Ground state of a quantum tree with three Dirichlet ends

The wires are BC, BD, DF, DG, FI, GH, GJ, HK, FO, HO of length 1; AB, CE, CO of length 3. On each, the Hamiltonian is −d²/dx². At an end marked O, ψ = 0. At the vertices A to K, ψ is continuous and its outgoing slopes add up to zero. Bound the lowest level λ₁.

Bounds are rounded outwards (lower ones down, upper ones up), and the tabulated energies are rounded up. Gaps come from the printed bounds.

The total length is 19, and cutting AB, CE, FI, GJ or HK would isolate a part from O, so rearrangement onto an interval with one free end gives λ₁ ≥ π²/1444 ≥ 0.00683.

The torsion function w solves −w″ = 1. Its vertex values, named after the vertices, obey Σ(own − neighbour's)/ℓ = Σℓ/2, summed over a vertex's wires, of lengths ℓ:

2A − 2B = 9
−2A + 14B − 6C − 6D = 15
−6B + 10C − 2E = 21
−2B + 6D − 2F − 2G = 3
−2C + 2E = 9
−2D + 6F − 2I = 3
−2D + 6G − 2H − 2J = 3
−2G + 6H − 2K = 3
−2F + 2I = 1
−2G + 2J = 1
−2H + 2K = 1

So (A, B, C, D, E, F, G, H, I, J, K) = (1177, 898, 906, 642, 1185, 383, 552, 338, 414, 583, 369)/62.

wire | ℓ | w, with x from the first end | maximum | ∫w | ∫w²
AB | 3 | 1177/62 − x²/2 | 18.98 at A | 1626/31 | 922.46
BC | 1 | 449/31 + 39x/62 − x²/2 | 14.68 at x = 39/62 | 14.632 | 214.09
BD | 1 | 449/31 − 225x/62 − x²/2 | 449/31 at B | 12.503 | 157.74
CE | 3 | 453/31 + 3x − x²/2 | 19.11 at E | 1638/31 | 936.04
DF | 1 | 321/31 − 114x/31 − x²/2 | 321/31 at D | 8.349 | 71.17
DG | 1 | 321/31 − 59x/62 − x²/2 | 321/31 at D | 9.712 | 94.51
FI | 1 | 383/62 + x − x²/2 | 207/31 at I | 6.511 | 42.41
GH | 1 | 276/31 − 183x/62 − x²/2 | 276/31 at G | 7.261 | 53.71
GJ | 1 | 276/31 + x − x²/2 | 9.403 at J | 9.237 | 85.34
HK | 1 | 169/31 + x − x²/2 | 5.952 at K | 5.785 | 33.49
CO | 3 | 453/31 − 209x/62 − x²/2 | 453/31 at C | 24.169 | 248.44
FO | 1 | 383/62 − 176x/31 − x²/2 | 6.177 at F | 3.172 | 13.24
HO | 1 | 169/31 − 307x/62 − x²/2 | 169/31 at H | 2.809 | 10.37

For a positive function, the least value of −w″/w is a lower bound (Barta), so λ₁ ≥ 1/max w ≥ 0.05232. As a trial state, w gives λ₁ ≤ ∫w/∫w² ≈ 209.43/2883.0, at most 0.07265.

Grounding one more vertex (ψ = 0 there) gives a lowest level of at most λ₂. The new torsion function peaks at 14.54 for A, 33/4 for B, 143/16 for C, 129/10 for D, 682/47 for E, 384/23 for F, 543/34 for G, 71/4 for H, 18 for I, 17.38 for J and 18.46 for K. With B grounded it has A = 9/2, C = 15/4, D = 27/11, E = 33/4, F = 49/22, G = 40/11, H = 31/11, I = 30/11, J = 91/22, K = 73/22 and peaks at E, so Barta gives λ₂ ≥ 0.121.

The energy of w is 209.43/2883.0 ≈ 0.072643, and its variance is 19/2883.0 − 0.072643² ≈ 0.00131335. Temple's bound is 0.072643 − 0.00131335/(0.121 − 0.072643), so λ₁ ≥ 0.04548, no better than Barta's 0.05232. Each further step solves −v″ = w and replaces w by v. The table gives its energy and variance, and Temple's bound both with λ₂ ≥ 0.121 and with λ₂ ≥ 0.201, which an exact count of levels proves.

step | upper | variance | lower, with 0.121 | with 0.201 | smaller gap/upper | time so far
1 | 0.07265 | 0.0013133 | 0.04548 | 0.06241 | 14% | <1 ms
2 | 0.06977 | 3.45×10⁻⁵ | 0.06909 | 0.06950 | 0.39% | 3 ms
3 | 0.0696267 | 1.8×10⁻⁶ | 0.069591 | 0.069612 | 0.021% | 6 ms
4 | 0.069618652 | 1.13×10⁻⁷ | 0.06961645 | 0.06961779 | 0.0012% | 8 ms